The second D level of four bosons on a centre of charge 12, from its neighbours in Z

Four identical spinless bosons of unit mass and charge −1 move around a fixed charge Z = 12. In the continuum and in atomic units, H = Σᵢ(pᵢ²/2 − 12/rᵢ) + Σᵢ<ⱼ 1/rᵢⱼ. The sector D has L = 2 and even parity, with multiplets at E₁ ≤ E₂ ≤ …. Separate calculations give lower bounds on Y = E₁ + E₂ for two other values of the attracting charge Z, and for each two orthonormal trial states whose sums have kinetic energy at most T, ⟨Σ1/rᵢ⟩ at least A and repulsion at most B:
Z | Y ≥ | T | A | B
10 | −268.3717 | 268.3599 | 57.4655 | 37.9357
18 | −925.6507 | 925.6364 | 106.8537 | 72.0955
For Z = 12 it's also known that −198.8434 ≤ E₁ ≤ −198.7782.
What do these prove about E₂ at Z = 12, with no new integrals?

Bounds are rounded outwards (lower ones down, upper ones up), with square roots rounded up and Y/Z² down. Gaps come from the printed bounds.

E₂ isn't a minimum over states, but by Ky Fan's principle Y is a minimum over orthonormal pairs (in one component of each multiplet), so each row gives an upper bound T − 12A + B. Shrinking all lengths by s makes that s²T − s(12A − B), whose least value is −(12A − B)²/(4T).
From Z = 10: 12A − B = 651.6503, so Y ≤ −383.2904 as it stands, and Y ≤ −395.5957 at s ≈ 1.2141.
From Z = 18: 12A − B = 1210.1489, so Y ≤ −284.5125 as it stands, and Y ≤ −395.5279 at s ≈ 0.6537.

Without repulsion the sector begins with 1s³3d at −224; 1s³4d at −220.5, so Y ≥ −(889/288)Z² ≥ −444.5. Gaps below are measured from −395.5957, relative to the 48.9043 between these two.

1. In lengths 1/Z, H/Z² has a unit attracting charge and a positive repulsion of strength 1/Z. So Y/Z² can only rise as Z falls, and Y ≥ (2/3)² × (−925.6507) ≥ −411.4004, a gap of 32%.
2. A minimum of linear functions of Z is concave, and lies above its chords. As 12 = (3/4)·10 + (1/4)·18, Y ≥ (3/4)(−268.3717) + (1/4)(−925.6507) ≥ −432.6915, a gap of 76%. Even −(889/288)Z² alone would lose (889/288) × 2 × 6 = 37.0 to this chord, against the 37.1 lost here.
3. Likewise Y/Z² is concave in 1/Z. As 1/12 = (5/8)/10 + (3/8)/18, Y ≥ 144[(5/8)(−2.6837170) + (3/8)(−2.8569467)] ≥ −395.8097, a gap of 0.44%.
4. By the dilation above, √(−Y) is a maximum of the linear functions (ZA − B)/(2√T), so it's convex in Z. Then √(−Y) ≤ (3/4) × 16.382055 + (1/4) × 30.424509, and Y ≥ −395.7183, a gap of 0.25%.
5. Its slope never exceeds the limit √(889/288), so Z = 10 alone gives √(−Y) ≤ 16.382055 + 2 × 1.756931, and Y ≥ −395.8476, a gap of 0.52%.

Thus −395.7183 ≤ Y ≤ −395.5957, by step 4. Subtracting the opposite bounds on E₁ gives −196.9401 ≤ E₂ ≤ −196.7523, and E₂ − E₁ ≥ 1.8381. Uncertified, an interpolation of separate variational energies at Z = 4, 6, 10 and 18 gives Y ≈ −395.6377, and step 4 with those energies as inputs gives −395.7050. So of the gap of 0.1226, about 0.0420 is in the borrowed trial states, 0.0673 in the chord and 0.0133 in the given lower bounds.